Be³⁺ beside a point charge of −3 at a separation of 1: a two-sided bound from Temple's inequality, and the terms that raise the lower bound

An electron moves around two fixed point charges on the z axis: A, of charge 4, at z = −0.5, and B, of charge −3, at z = 0.5. Its distances are a from A and b from B. E is the ground-state energy. In atomic units, without the constant Coulomb energy between A and B,
  H = −∇²/2 + V, with V = 3/b − 4/a.
The task is to bound E from both sides, without a basis set. Proved bounds are rounded outwards at each step, starting from unrounded values. The window and the final percentages come from the printed energies, and a number after “at most” is rounded up.

The configurations are |a − b| ≤ 1 ≤ a + b. Let c = (a² + b² − 1)/(2ab), the cosine of the angle between the directions to A and B. The lowest state is unique and has no nodes, so it is a function of a and b. With Δ = ∇²,
  |∇a|² = 1, |∇b|² = 1, ∇a·∇b = c, Δa = 2/a, Δb = 2/b.

Let E₁ be the next level among states of this form, or the start of their continuum if there is none. On these states (H − E)(H − E₁) ≥ 0, as no level lies between. For a trial state with mean ⟨H⟩ < E₁ and variance σ² = ⟨H²⟩ − ⟨H⟩², that gives
  ⟨H⟩ − σ²/(E₁ − ⟨H⟩) ≤ E ≤ ⟨H⟩ (Temple's inequality).
E₁ may be replaced by a proved lower bound that is still above ⟨H⟩, but not by a variational estimate, which is too high. So first bound E₁ from below.

Leaving out the nonnegative term 3/b can only lower each level. What is left is K = −∇²/2 − 4/a. This is hydrogen-like, with levels −8/n², and among all states with this angular momentum about the axis there is one with n = 1 below those with n = 2. This proves E₁ ≥ −2.

So use E₁ ≥ −2. Now take ψ = P exp(−S). For any function g,
  H(g exp(−S)) = (Wg + ∇S·∇g − Δg/2) exp(−S), with W = V + ΔS/2 − |∇S|²/2.
The variance is the mean square of Hψ/ψ − ⟨H⟩, the deviation of the local energy. Each round shows how much of it lies in a few regions, but chooses its term by scanning a fixed list of 15 terms for P and 3 for S. A constant in a denominator is tried at two values, and the better is used. Terms are ranked by the lower bound that they give. The best term, one of the next four, the one with the lowest ⟨H⟩ and a few drawn at random are shortlisted and optimized more thoroughly, and the best of them is kept. A large variational calculation, which is no part of the proof, is done first to set the regions and the constants, to measure gains and to judge when to stop.
The tables below are only computed. Those of the shortlists use unrounded values, and leave out near-ties with the best. For each state that is kept, P is optimized again after S is rounded, and ⟨H⟩ and σ² are enclosed by quadrature with rigorous error bounds.

Start with S = 4.02a − 0.3b and P = 1. The local energy is
  W = 0.02/a + 2.7/b − 8.1252 + 1.206c,
so its mean and variance follow from those of its terms, which are shown rounded:
  term | mean | covariances with the terms so far
  1/a | 3.92573 | 15.65
  1/b | 0.963174 | 0.072, 0.07209
  c | 0.314222 | −0.398, −0.1064, 0.2863
Then ⟨H⟩ ≈ −5.06716 and σ² ≤ 0.244. Temple's correction is at most 0.244/3.06 ≤ 0.0798, which proves −5.1470 ≤ E ≤ −5.0671.

Round 1. Of four regions, which may overlap, those with the most variance are:
  region | probability | share of σ² | mean deviation there
  b < 0.3 | under 0.5% | 35% | 9
  a > 0.8 | 5% | 46% | within ±0.05
  c < −0.6 | 8% | 32% | −0.27
With S = αa + βb, some shortlisted terms for P have these values of ∇S·∇g − Δg/2:
  g = (a + b)³: −3(a + b)²/a − 3(a + b)²/b − 6(1 + c)(a + b) + 3α(1 + c)(a + b)² + 3β(1 + c)(a + b)²
  g = 1/(1 + a): 1/(a(1 + a)²) − α/(1 + a)² − βc/(1 + a)² − 1/(1 + a)³
  g = b: −1/b + β + αc
  g = ab: −a/b − b/a − c + αb + βa + αac + βbc
  g = a²: −3 + 2αa + 2βac
  g = (a − b)²: −2(a − b)/a + 2(a − b)/b + 2(c − 1) + 2α(1 − c)(a − b) + 2β(a − b)(c − 1)
With all the parameters optimized again for each shortlisted term:
  term | its coefficient | ⟨H⟩ | σ² | lower bound
  (a + b)³ in P | 0.014 | −5.06667 | 0.224 | −5.1397
  1/(1 + a) in P | −0.15 | −5.06503 | 0.235 | −5.1417
  b in P | 2.3 | −5.05925 | 0.190 | −5.1214
  ab in P | 0.58 | −5.07649 | 0.0439 | −5.0908
  a² in P | −0.12 | −5.06248 | 0.238 | −5.1402
  (a − b)² in P | −0.13 | −5.07342 | 0.0681 | −5.0956
Keep ab in P. Rounded, S = 4.57a − 0.17b and P = 1 + 0.59ab.
Then ⟨H⟩ ≈ −5.07646 and σ² ≤ 0.0444. Temple's correction is at most 0.0444/3.07 ≤ 0.0145, which proves −5.0910 ≤ E ≤ −5.0764.

Round 2. Of four regions, which may overlap, those with the most variance are:
  region | probability | share of σ² | mean deviation there
  b < 0.3 | under 0.5% | 47% | 5.4
  a > 0.8 | 6% | 56% | −0.01
  c < −0.6 | 8% | 21% | 0.02
With S = αa + βb, some shortlisted terms for P have these values of ∇S·∇g − Δg/2:
  g = (a − b)⁶: −6(a − b)⁵/a + 6(a − b)⁵/b + 30(a − b)⁴(c − 1) + 6α(1 − c)(a − b)⁵ + 6β(a − b)⁵(c − 1)
  g = (a − b)⁴: −4(a − b)³/a + 4(a − b)³/b + 12(a − b)²(c − 1) + 4α(1 − c)(a − b)³ + 4β(a − b)³(c − 1)
  g = (a + b)²: −2(a + b)/a − 2(a + b)/b − 2(1 + c) + 2α(1 + c)(a + b) + 2β(1 + c)(a + b)
  g = 1/(0.5 + b)²: 2/(b(0.5 + b)³) − 2β/(0.5 + b)³ − 2αc/(0.5 + b)³ − 3/(0.5 + b)⁴
With all the parameters optimized again for each shortlisted term:
  term | its coefficient | ⟨H⟩ | σ² | lower bound
  (a − b)⁶ in P | 0.012 | −5.07638 | 0.0384 | −5.0889
  (a − b)⁴ in P | 0.024 | −5.07617 | 0.0400 | −5.0892
  (a − b)² in P | −0.070 | −5.07693 | 0.0382 | −5.0893
  (a + b)² in P | −0.070 | −5.07693 | 0.0382 | −5.0893
  (a − b)² in S | 0.10 | −5.07742 | 0.0279 | −5.0865
  1/(0.5 + b)² in P | −0.12 | −5.07694 | 0.0199 | −5.0834
Keep 1/(0.5 + b)² in P, although (a − b)² in S gives a lower ⟨H⟩. Rounded, S = 4.48a − 0.1b and P = 1 + 0.47ab − 0.11/(0.5 + b)².
Then ⟨H⟩ ≈ −5.076950 and σ² ≤ 0.0201. Temple's correction is at most 0.0201/3.07 ≤ 0.00655, which proves −5.08350 ≤ E ≤ −5.07694.

Round 3. Of four regions, which may overlap, those with the most variance are:
  region | probability | share of σ² | mean deviation there
  b < 0.3 | under 0.5% | 26% | 2.9
  a > 0.8 | 5% | 69% | −0.06
  c < −0.6 | 8% | 10% | −0.04
With S = αa + βb, some shortlisted terms for P have these values of ∇S·∇g − Δg/2:
  g = 1/(2 + b)³: 3/(b(2 + b)⁴) − 3β/(2 + b)⁴ − 3αc/(2 + b)⁴ − 6/(2 + b)⁵
  g = a: −1/a + α + βc
With all the parameters optimized again for each shortlisted term:
  term | its coefficient | ⟨H⟩ | σ² | lower bound
  (a − b)⁶ in P | 0.0089 | −5.076911 | 0.0164 | −5.08223
  b in P | −0.084 | −5.077342 | 0.0181 | −5.08321
  (a − b)⁴ in S | −0.013 | −5.076753 | 0.0186 | −5.08278
  1/(2 + b)³ in P | 0.89 | −5.077092 | 0.0193 | −5.08336
  a in P | −0.63 | −5.076710 | 0.0130 | −5.08094
Keep a in P, although b in P gives a lower ⟨H⟩. Rounded, S = 3.62a − 0.17b and P = 1 + 0.26ab − 0.046/(0.5 + b)² − 0.63a.
Then ⟨H⟩ ≈ −5.076843 and σ² ≤ 0.0128. Temple's correction is at most 0.0128/3.07 ≤ 0.00417, which proves −5.08102 ≤ E ≤ −5.07684.

Round 4. Of four regions, which may overlap, those with the most variance are:
  region | probability | share of σ² | mean deviation there
  b < 0.3 | under 0.5% | 9% | 0.9
  a > 0.8 | 6% | 64% | 0.21
  c < −0.6 | 8% | 11% | −0.01
With all the parameters optimized again for each shortlisted term:
  term | its coefficient | ⟨H⟩ | σ² | lower bound
  (a − b)² in S | 0.038 | −5.077507 | 0.00787 | −5.08007
  (a + b)³ in P | −0.012 | −5.078288 | 0.00151 | −5.07878
  (a − b)³ in S | −0.0094 | −5.077085 | 0.0108 | −5.08060
  1/(1 + a) in P | −0.054 | −5.076845 | 0.0123 | −5.08085
  b in P | 0.48 | −5.078149 | 0.00185 | −5.07875
  (a − b)/(a + b) in P | −0.15 | −5.077855 | 0.00456 | −5.07934
Keep b in P, although (a + b)³ in P gives a lower ⟨H⟩. Rounded, S = 3.67a + 0.14b and P = 1 + 0.296ab + 0.004/(0.5 + b)² − 0.78a + 0.48b.
Then ⟨H⟩ ≈ −5.0781428 and σ² ≤ 0.00188. Temple's correction is at most 0.00188/3.07 ≤ 6.13×10⁻⁴, which proves −5.078756 ≤ E ≤ −5.078142.

Round 5. Of four regions, which may overlap, those with the most variance are:
  region | probability | share of σ² | mean deviation there
  a < 0.12 | 7% | 9% | 0.020
  a > 0.8 | 6% | 65% | 0.10
  c < −0.6 | 8% | 3% | −0.011
With S = αa + βb, some shortlisted terms for P have these values of ∇S·∇g − Δg/2:
  g = (a − b)³: −3(a − b)²/a + 3(a − b)²/b + 6(a − b)(c − 1) + 3α(1 − c)(a − b)² + 3β(a − b)²(c − 1)
With all the parameters optimized again for each shortlisted term:
  term | its coefficient | ⟨H⟩ | σ² | lower bound
  (a − b)³ in P | no gain (meaning under about 1% of what is left to gain)
  (a + b)³ in P | −0.0098 | −5.0783127 | 6.44×10⁻⁴ | −5.078522
  (a − b)² in P | −0.030 | −5.0781806 | 0.00166 | −5.078719
  (a − b)/(a + b) in P | −0.094 | −5.0783207 | 4.17×10⁻⁴ | −5.078456
  (a − b)⁴ in P | no gain
Keep (a − b)/(a + b) in P. Rounded, S = 3.49a + 0.08b and P = 1 + 0.162ab + 0.009/(0.5 + b)² − 0.735a + 0.39b − 0.095(a − b)/(a + b).
Then ⟨H⟩ ≈ −5.0783207 and σ² ≤ 4.20×10⁻⁴. Temple's correction is at most 4.20×10⁻⁴/3.07 ≤ 1.37×10⁻⁴, which proves −5.078458 ≤ E ≤ −5.078320.

Round 6. Of four regions, which may overlap, those with the most variance are:
  region | probability | share of σ² | mean deviation there
  a < 0.12 | 7% | 8% | −0.012
  a > 0.8 | 6% | 63% | 0.025
  c < −0.6 | 8% | 10% | −0.017
With S = αa + βb, some shortlisted terms for P have these values of ∇S·∇g − Δg/2:
  g = b²: −3 + 2βb + 2αbc
With all the parameters optimized again for each shortlisted term:
  term | its coefficient | ⟨H⟩ | σ² | lower bound
  (a − b)² in P | 0.12 | −5.07833610 | 2.49×10⁻⁴ | −5.0784169
  b² in P | 0.13 | −5.07834519 | 2.56×10⁻⁴ | −5.0784284
  (a − b)³ in S | −0.0023 | −5.07832495 | 3.52×10⁻⁴ | −5.0784394
  a² in P | −0.10 | −5.07835496 | 1.06×10⁻⁴ | −5.0783893
Keep a² in P. Rounded, S = 3.7a + 0.08b and P = 1 + 0.296ab + 0.0025/(0.5 + b)² − 0.586a + 0.37b − 0.072(a − b)/(a + b) − 0.102a².
Then ⟨H⟩ ≈ −5.07835552 and σ² ≤ 1.05×10⁻⁴. Temple's correction is at most 1.05×10⁻⁴/3.07 ≤ 3.43×10⁻⁵, which proves −5.0783899 ≤ E ≤ −5.0783555.

Round 7. Of four regions, which may overlap, those with the most variance are:
  region | probability | share of σ² | mean deviation there
  a < 0.12 | 7% | 11% | −0.002
  a > 0.8 | 6% | 49% | 0.009
  c < −0.6 | 8% | 16% | −0.007
With all the parameters optimized again for each shortlisted term:
  term | its coefficient | ⟨H⟩ | σ² | lower bound
  b² in P | 0.026 | −5.07835586 | 8.59×10⁻⁵ | −5.0783838
  (a + b)³ in P | −0.0046 | −5.07835899 | 6.64×10⁻⁵ | −5.0783806
  (a − b)⁶ in P | 0.0010 | −5.07835634 | 8.36×10⁻⁵ | −5.0783835
  (a − b)² in S | −0.0052 | −5.07835622 | 8.73×10⁻⁵ | −5.0783846
Keep (a + b)³ in P. Rounded, S = 3.66a + 0.04b and P = 1 + 0.318ab + 0.0002/(0.5 + b)² − 0.648a + 0.308b − 0.0603(a − b)/(a + b) − 0.053a² − 0.0045(a + b)³.
Then ⟨H⟩ ≈ −5.07835894 and σ² ≤ 6.79×10⁻⁵. Temple's correction is at most 6.79×10⁻⁵/3.07 ≤ 2.22×10⁻⁵, which proves −5.0783812 ≤ E ≤ −5.0783589.
Only seven rounds were planned, so stop here.

The window is 2.2×10⁻⁵ wide, at most 4.4×10⁻⁶ of the binding energy below the continuum at 0. The large variational calculation gives E ≈ −5.0783637 and E₁ ≤ −0.51 (computed). So 78% of the window lies below E, and a better bound on E₁ could cut Temple's correction by at most 33%.